Pairing of 12 active neutrons in the orbits above ¹³²Sn: quasi-spin bounds

Above a frozen core, the model keeps four levels (f7/2, p3/2, p1/2, h9/2) at ε = 0, 0.9, 1.4, 1.6 MeV, with room for Ω = 4, 2, 1, 5 time-reversed pairs. All 12 neutrons are paired (seniority 0). With p_j pairs in level j, and S₊ = Σ S_j₊ creating a pair in any state,
H = 1.8 p₂ + 2.8 p₃ + 3.2 p₄ − G S₊S₋, G = 0.2 MeV.
Bound the lowest energy E in this sector.

Bounds are rounded outwards (lower ones down, upper ones up), and the terms that go into them to the safe side. Gaps come from the printed numbers, unless stated otherwise.

The levels are quasi-spins 2, 1, 1/2, 5/2, with S_j₊S_j₋ = p_j(Ω_j − p_j + 1). The Fermi sea p = (4, 2, 0, 0) gives E ≤ 3.6 − 0.2·(4·1 + 2·1) = 2.4. The total quasi-spin is ≤ 6, so its Casimir gives S₊S₋ ≤ 6·7 = 42 and E ≥ 3.6 − 0.2·42 = −4.8. The state φ that attains 42 fills each level to 1/2, and has energy (1/2)·22.4 − 8.4 ≤ 2.800.

Pair vibrations (RPA). Close the lowest level, with four pairs and energy 0. Let b = S_j₋/√Ω_j above and S_j₊/√Ω_j below. Then b†b is at most the number of excitations and [b, b†] ≤ 1, so Bogoliubov's sum of squares for true bosons, if stable, still bounds H from below. Give the bosons the coupling 0.097, and bound the other 0.103 of G by the Casimir. The modes solve
4/z + 2/(1.8 − z) + 1/(2.8 − z) + 5/(3.2 − z) = 1/0.097.
At z = 1.2909 the left side is at most 3.0987 + 3.9286 + 0.6627 + 2.6191 < 1/0.097, so this chemical potential is stable, and the root below that is ≤ 0.6514. Its shift from the closed level gives the zero-point energy, and the two extra pairs count at the chemical potential, so E ≥ 0 + 2·1.2909 − (0.6514 − 0) − 0.103·42 ≥ −2.396.

Cauchy–Schwarz. With weights w = 0.34, 0.21, 0.12, 0.33 of sum 1, S₊S₋ ≤ Σ S_j₊S_j₋/w_j, so H ≥ Σ f_j(p_j) with convex f_j:
f₁ = −(0.2/0.34) p(5 − p), increments −2.353, −1.176, 0, 1.176
f₂ = 1.8 p − (0.2/0.21) p(3 − p), increments −0.105, 1.800
f₃ = 2.8 p − (0.2/0.12) p(2 − p), increments 1.133
f₄ = 3.2 p − (0.2/0.33) p(6 − p), increments 0.170, 1.382, 2.594, 3.806, 5.018
The 6 smallest increments end at 1.133 (next: 1.176) and give p = (3, 1, 1, 1), so E ≥ −3.5295 − 0.1048 + 1.1333 + 0.1696 ≥ −2.332.

Barta. No off-diagonal element of H is positive, so E is at least the least local energy Hψ/ψ of any ψ > 0. With the amplitude Π x_j^p_j on each placement of the 6 pairs, Hψ/ψ = Σ 2ε_j p_j − G[6 + (Σ p_j/x_j)(Σ (Ω_j − p_j) x_j)]. For x = 1, 0.742, 0.422, 0.353, the five lowest of the 28 fillings p and the highest are
(0, 0, 1, 5): 18.8 − 0.2·(6 + 16.534·5.484) ≥ −0.535
(4, 0, 0, 2): 6.4 − 0.2·(6 + 9.6658·2.965) ≥ −0.532
(4, 0, 1, 1): 6 − 0.2·(6 + 9.2026·2.896) ≥ −0.531
(4, 2, 0, 0): 3.6 − 0.2·(6 + 6.6955·2.187) ≥ −0.529
(4, 1, 1, 0): 4.6 − 0.2·(6 + 7.7174·2.507) ≥ −0.470
(1, 2, 1, 2): 12.8 − 0.2·(6 + 11.7309·4.059) ≥ 2.076
So E ≥ −0.535.

Two-level pieces. Write H as a sum of three pieces, each with one step of the spectrum and a share of G, so that E is at least the sum of their minima. With q pairs above level k, a piece is tridiagonal in q, for two quasi-spins that Perron–Frobenius makes maximal.
k | piece | quasi-spins | q | lowest ≥
1 | 1.8 q − 0.096 S₊S₋ | 2, 4 | 2 to 6 | 1.3830
2 | 1 q − 0.076 S₊S₋ | 3, 3 | 0 to 6 | −1.1031
3 | 0.4 q − 0.028 S₊S₋ | 7/2, 5/2 | 0 to 5 | −0.5482
Piece 1 has diagonal (1.872, 3.096, 4.704, 6.696, 9.072) and off-diagonal −0.096·(√72, √120, √120, √72). Shifted by −1.3830, its pivots are 0.489, 0.356, 0.215, 0.166, 3.7 > 0.
Piece 2 has diagonal (−0.456, −0.216, 0.328, 1.176, 2.328, 3.784, 5.544) and off-diagonal −0.076·(6, 10, 12, 12, 10, 6). Shifted by 1.1031, its pivots are 0.647, 0.566, 0.410, 0.251, 0.122, 0.153, 5.3 > 0.
Piece 3 has diagonal (−0.336, −0.16, 0.128, 0.528, 1.04, 1.664) and off-diagonal −0.028·(√60, √120, 12, √120, √60). Shifted by 0.5482, its pivots are 0.212, 0.167, 0.111, 0.0612, 0.0517, 1.3 > 0.
Summing all three, E ≥ −0.269.

The projected BCS state (S₁₊ + 0.48 S₂₊ + 0.29 S₃₊ + 0.25 S₄₊)⁶|0⟩/6! has a squared norm of about 0.569, the t⁶ coefficient of (1 + t)⁴ (1 + 0.2304 t)² (1 + 0.0841 t) (1 + 0.0625 t)⁵. It has ⟨p⟩ ≈ 3.46, 1.12, 0.289, 1.13 and, from unrounded values, Σ 2ε_j⟨p_j⟩ ≤ 6.45534 and ⟨S₊S₋⟩ ≥ 31.02483, so E ≤ 6.45534 − 0.2·31.02483 ≤ 0.2504. Barta's least and greatest local energies Hψ/ψ for a converged ψ > 0 (28 components, 10 ms) give 0.2388 ≤ E ≤ 0.2389, with ⟨p⟩ ≈ 3.47, 1.15, 0.290, 1.10. That upper bound is a gain of 2.1611 MeV on the sea, of which this projected state misses 0.53%.

The column G = 0.2 gives the gap from each lower bound above to 0.2389, as a share of that gain. The other two use their own gains, and retuned, unrounded bounds.
method | G = 0.05 | G = 0.2 | G = 0.8 | time
Casimir | 3068% | 233% | 32% | <1 ms
bosons | 15% | 122% | 21% | 70 ms
Cauchy–Schwarz | 463% | 119% | 59% | 40 ms
Barta | 270% | 36% | 1.8% | 30 ms
two-level pieces | 201% | 24% | 0.64% | 20 ms